Bound states of a waveguide dead end with one lead

← A · B · ·
· C D E F G
· H I · · ·

The lettered columns are 2, 3, 2, 3 and 2 wide, and the rows, from the top, 3, 2 and 2 high. The arrow continues its row or column to infinity. With hard walls, bound the eigenvalues λₙ of −∇² below the continuum.

Bounds are rounded outwards (lower ones down, upper ones up). Gaps and binding energies come from the printed numbers.

The lead is 3 wide, so the continuum's edge is π²/9 = 1.096623. Hersch's method gives each shared border its own number p, and adds p∫ψ² over that border to the energy on one side and −p∫ψ² on the other, which changes nothing in total. Each piece then separates into intervals with these Robin coefficients at their ends (∞ at walls), and λ₁ is at least the lowest piece's level. The table gives each interval's two coefficients and its ground state, with rounded constants and coordinates measured within the piece, and adds up the exact levels, each rounded down.

piece | x ends: ground state | y ends: ground state | level ≥
A | (0.47, ∞): sin(1.00(2−x)) | (−0.46, ∞): sinh(0.370(3−y)) | 1.008 − 0.137 = 0.871
B | (∞, ∞): sin(πx/2) | (−1.26, ∞): sinh(1.26(3−y)) | 2.467 − 1.585 = 0.882
C | (∞, 0.04): sin(0.810x) | (0.07, 0.46): cos(0.465y − 0.15) | 0.656 + 0.216 = 0.872
D | (−0.04, 0.76): sin(0.343(3−x) + 0.42) | (0.15, ∞): sin(0.871(2−y)) | 0.117 + 0.758 = 0.875
E | (−0.76, 1.26): sinh(0.740(2−x) + 0.67) | (∞, 1.26): sin(1.19y) | −0.548 + 1.420 = 0.872
F | (−1.26, 1.27): sinh(1.26(3−x) + 2.8) | (∞, ∞): sin(πy/2) | −1.588 + 2.467 = 0.879
G | (−1.27, ∞): sinh(1.25(2−x)) | (∞, ∞): sin(πy/2) | −1.571 + 2.467 = 0.896
H | (∞, −0.26): sin(0.572x) | (∞, −0.07): sin(0.738y) | 0.327 + 0.544 = 0.871
I | (0.26, ∞): sin(0.650(3−x)) | (∞, −0.15): sin(0.676y) | 0.422 + 0.457 = 0.879

The lead at A, with p = −0.47, has π²/9 − 0.47² ≥ 0.875. So λ₁ ≥ 0.871.

Cutting off a lead 1.5 widths down with a Robin wall of coefficient κ leaves a tail that costs at least its threshold minus κ². So λₙ is at least the smaller of that and the cut region's n-th level, which finite elements bound by Lehmann–Goerisch. The same functions, with tails that decay at the rate κ, give upper bounds. Binding is the edge minus the upper bound.

n | κ | lower | upper | binding/edge | gap/binding
1 | 0.3882 | 0.945809 | 0.945820 | 13.8% | 0.0073%

Neumann cuts at the arrows' tails leave level 2 at or above 1.398, so exactly one level lies below the edge. The maps give the trial probabilities in percent (uncertified).

n = 1, with under 1% in the lead:
 1  · <1  ·  ·
18 36  1 <1 <1
13 31  ·  ·  ·